Free energy of the three-state Potts antiferromagnet in a field on the triangular lattice with third neighbours

The infinite triangular lattice with third neighbours has a site at each integer (x,y). Bonds join sites that differ by (1,0), (0,1), (2,0), (1,−1), (0,2) or (2,−2). Each site has a colour a, b or c. δᵢⱼ is 1 for equal colours, uᵢ is 1 for colour a, and both are otherwise 0. The Boltzmann weight has a factor (5/6)^δᵢⱼ for each bond and (1/2)^uᵢ for each site. Z sums these weights on a box of N sites with free boundaries. Bound p = lim (ln Z)/N, which is −βf per site.

Bounds are rounded outwards (lower ones down, upper ones up). Gaps and percentages come from the printed numbers.

Give the states a, b, c independent probabilities (1/4, 3/8, 3/8) on every site. By Gibbs–Bogoliubov, p is at least any state's entropy plus its mean log weight, here 1.0822 + (33/16) ln(5/6) + (1/4) ln(1/2), so p ≥ 0.5328.

Order the sites by y, then x, and write the weight as a product of one factor W per site, which depends on that site and on a few earlier ones, its shield. Summing over the last site turns its W into a number R(shield), and so on backwards, so each site multiplies Z by between min R and max R. Moving a positive factor from some sites in one W to their translates in another leaves p unchanged, and can make R more even. Site 0 is the origin, and its shield is the first k of 1, 2, … = (−1,0), (−2,0), (1,−1), (0,−1), (2,−2), (0,−2), (2,−1), (3,−1), (3,−2). Shield states are listed up to exchanging b and c.

With nothing moved, only the sites that interact with site 0 matter.
W = (5/6)^(δ₀₁ + δ₀₂ + δ₀₃ + δ₀₄ + δ₀₅ + δ₀₆) · (1/2)^u₀. The 365 sums run from R(bbbccc) = 0.5000 + 2×0.5787 ≈ 1.657 to R(aaaaaa) = 0.167 + 2 = 2.167.
Hence, rounding outwards, 1.657 ≤ e^p ≤ 2.168, and 0.505 ≤ p ≤ 0.774.

At k = 6, move factors from 1 to 0; 2 to 0; 3 to 0; 4 to 0 and 6 to 0.
W = (5/6)^(δ₀₁ + δ₀₂ + δ₀₃ + δ₀₄ + δ₀₅ + δ₀₆) · (1/2)^u₀ · (33/32)^(5u₀ − u₁ − u₂ − u₃ − u₄ − u₆). The 365 sums run from R(aabbcc) = 0.381 + 2×0.653 = 1.687 to R(bbbbbb) = 0.583 + 0.335 + 1 = 1.918.
Hence, rounding outwards, 1.686 ≤ e^p ≤ 1.919, and 0.522 ≤ p ≤ 0.652.

Next, arbitrary moved factors are optimized for each side separately, the lower one by a local search. The upper bound is then the Markov entropy decomposition, which replaces the entropy per site by that of a site given its shield. Gaps are relative to Δ = p − 0.5029, the gain over uniformly random states, which is 0.0501 at the midpoint of the best bounds.
k | shield states | p ≥ | p ≤ | gap/Δ | time
6 | 365 | 0.536 | 0.587 | 102% | 0.4 s
7 | 1,094 | 0.538 | 0.566 | 56% | 1 s
8 | 3,281 | 0.539 | 0.565 | 52% | 4 s
9 | 9,842 | 0.541 | 0.565 | 48% | 15 s

Adding (2,−1) at k = 7 divides the gap by 1.8, while adding (3,−1) at k = 8 removes 7.1% of it. The Bethe approximation, 0.5544, is not excluded by the bounds. At k = 7, the upper bound is 0.774 with nothing moved, 0.647 with one-site factors, 0.568 with pairs and 0.566 with triples, as with all factors.

The local distribution that attains the k = 9 upper bound has, uncertified, ⟨δᵢⱼ⟩ = 0.290 and ⟨uᵢ⟩ = 0.249, against 0.344 and 0.250 in the product state. With the weight (1/2)^(uᵢ) changed to w^(uᵢ), the bounds on p are these.
w | product state ≥ | k = 7 ≥ | k = 7 ≤
1/5 | 0.350 | 0.356 | 0.384
1/3 | 0.441 | 0.447 | 0.475
2/5 | 0.480 | 0.486 | 0.514
1/2 | 0.532 | 0.538 | 0.566
3/5 | 0.580 | 0.585 | 0.614
2/3 | 0.609 | 0.615 | 0.643
4/5 | 0.662 | 0.669 | 0.697